The spectral gap from a supersymmetric partner

(a) On the line let W = 2x³ + x and H₋ = −d²/dx² + W² − W′. Its gap Δ is the slowest relaxation rate of the diffusion dX = −2W(X)dt + √2·dB. Bound Δ.
(b) As in (a), with W = 3x³ + x.

Bounds are rounded outwards (lower ones down, upper ones up). Percentages come from the rounded numbers as printed.

(a) With Q = d/dx + W, H₋ = Q†Q annihilates the normalizable exp(−∫W). QQ† has the same spectrum without that zero, so Δ is the lowest level of H = QQ† = −d²/dx² + V, with V = W² + W′. V and its ground state are even, so only x > 0 is written. For x > 0, V = 4x⁶ + 4x⁴ + 7x² + 1.

As H = H₋ + 2W′ and
  2W′ − 2 = 12x² ≥ 0
the Bakry–Émery bound is Δ ≥ 2.

For real w(x), integrating ‖ψ′ + wψ‖² by parts gives H = A†A + U, with A = d/dx + w and U = V + w′ − w² (w(0) = 0 leaves no boundary term). As A†A ≥ 0, Δ ≥ inf U, and a number lies under U if the difference can be written with no negative term.

With w = ax, U = 4x⁶ + 4x⁴ + (7 − a²)x² + a + 1, and inf U is largest near a = 2.95. For w = 3x,
  w′ = 3 and w² = 9x²
  U = 4x⁶ + 4x⁴ − 2x² + 4
  U − 15/4 = 4x⁶ + 4x⁴ − 2x² + 1/4 = 4(x² − 1/4)² + 4x⁶ ≥ 0
so Δ ≥ 15/4 = 3.75.

With w = bx³ + ax, U = (4 − b²)x⁶ + (4 − 2ab)x⁴ + (−a² + 3b + 7)x² + a + 1, and inf U is largest near a = 3.10 and b = 1.04. For w = x³ + 31x/10,
  w′ = 3x² + 31/10 and w² = x⁶ + 31x⁴/5 + 961x²/100
  U = 3x⁶ − 11x⁴/5 + 39x²/100 + 41/10
  U − 2047/500 = 3x⁶ − 11x⁴/5 + 39x²/100 + 3/500 = (x² − 3/8)²(3x² + 16/375) + 11x⁴/1500 + x²/8000 ≥ 0
so Δ ≥ 2047/500 = 4.094.

No orthogonality is needed for an upper bound on the partner. Take ψ = (1 + 7x²/6)φ with φ = e^(−21x²/8), so that ψ′/φ = −49x³/8 − 35x/12. Averaging over the normalized φ², ⟨xⁿ⁺²⟩/⟨xⁿ⟩ = 2(n + 1)/21, so ⟨x²⟩ = 2/21, ⟨x⁴⟩ = 4/147, ⟨x⁶⟩ = 40/3087, ⟨x⁸⟩ = 80/9261 and ⟨x¹⁰⟩ = 160/21609. Then
  norm = ⟨49x⁴/36 + 7x²/3 + 1⟩ = 1/27 + 2/9 + 1 = 34/27
  kinetic = ⟨2401x⁶/64 + 1715x⁴/48 + 1225x²/144⟩ = 35/72 + 35/36 + 175/216 = 245/108
  potential = ⟨49x¹⁰/9 + 133x⁸/9 + 823x⁶/36 + 781x⁴/36 + 28x²/3 + 1⟩ = 160/3969 + 1520/11907 + 8230/27783 + 781/1323 + 8/9 + 1 = 245330/83349
and Δ ≤ (245/108 + 245330/83349)/(34/27) < 4.139.

So 4.094 ≤ Δ ≤ 4.139, a gap of 1.1% of Δ itself. Numerically (uncertified) Δ ≈ 4.1360. On the same scale the lower bounds 2.000, 3.750 and 4.094 miss it by 52%, 9.3% and 1.0%, and the upper by 0.073%.

(b) For x > 0, V = 9x⁶ + 6x⁴ + 10x² + 1.

As H = H₋ + 2W′ and
  2W′ − 2 = 18x² ≥ 0
the Bakry–Émery bound is Δ ≥ 2.

With w = ax, U = 9x⁶ + 6x⁴ + (10 − a²)x² + a + 1, and inf U is largest near a = 3.50. For w = 7x/2,
  w′ = 7/2 and w² = 49x²/4
  U = 9x⁶ + 6x⁴ − 9x²/4 + 9/2
  U − 173/40 = 9x⁶ + 6x⁴ − 9x²/4 + 7/40 = 9x²(x² − 1/6)² + 9(x² − 5/36)² + 1/720 ≥ 0
so Δ ≥ 173/40 = 4.325.

With w = bx³ + ax, U = (9 − b²)x⁶ + (6 − 2ab)x⁴ + (−a² + 3b + 10)x² + a + 1, and inf U is largest near a = 3.68 and b = 1.48. For w = 3x³/2 + 147x/40,
  w′ = 9x²/2 + 147/40 and w² = 9x⁶/4 + 441x⁴/40 + 21609x²/1600
  U = 27x⁶/4 − 201x⁴/40 + 1591x²/1600 + 187/40
  U − 187/40 = 27x⁶/4 − 201x⁴/40 + 1591x²/1600 = (27/4)x²(x² − 67/180)² + 71x²/1200 ≥ 0
so Δ ≥ 187/40 = 4.675.

With w = kx³ + bx² + ax, U = (9 − k²)x⁶ − 2bkx⁵ + (−2ak − b² + 6)x⁴ − 2abx³ + (−a² + 3k + 10)x² + 2bx + a + 1, and inf U is largest near a = 3.76, b = −0.296 and k = 1.89. For w = 48x³/25 − 8x²/25 + 94x/25,
  w′ = 144x²/25 − 16x/25 + 94/25 and w² = 2304x⁶/625 − 768x⁵/625 + 9088x⁴/625 − 1504x³/625 + 8836x²/625
  U = 3321x⁶/625 + 768x⁵/625 − 5338x⁴/625 + 1504x³/625 + 1014x²/625 − 16x/25 + 119/25
  U − 47/10 = (x − 2/3)²[(x − 1/6)²(3321x²/625 + 6303x/625 + 3491/2500) + 2(x − 43/200)² + 677/180000] + 113x²/9000 + 31x/6750 ≥ 0
so Δ ≥ 47/10 = 4.7.

The state ψ = e^(−ax²/2) has ⟨xⁿ⁺²⟩/⟨xⁿ⟩ = (n + 1)/(2a), and kinetic energy a/2. So ⟨H⟩ = a/2 + 135/(8a³) + 9/(2a²) + 5/a + 1, which has a minimum near a = 4.40, and a = 9/2 gives Δ ≤ 9/4 + 5/27 + 2/9 + 10/9 + 1 = 515/108 < 4.769.

So 4.700 ≤ Δ ≤ 4.769, a gap of 1.5% of Δ itself. Numerically (uncertified) Δ ≈ 4.7328. On the same scale the lower bounds 2.000, 4.325, 4.675 and 4.700 miss it by 58%, 8.6%, 1.2% and 0.69%, and the upper by 0.76%.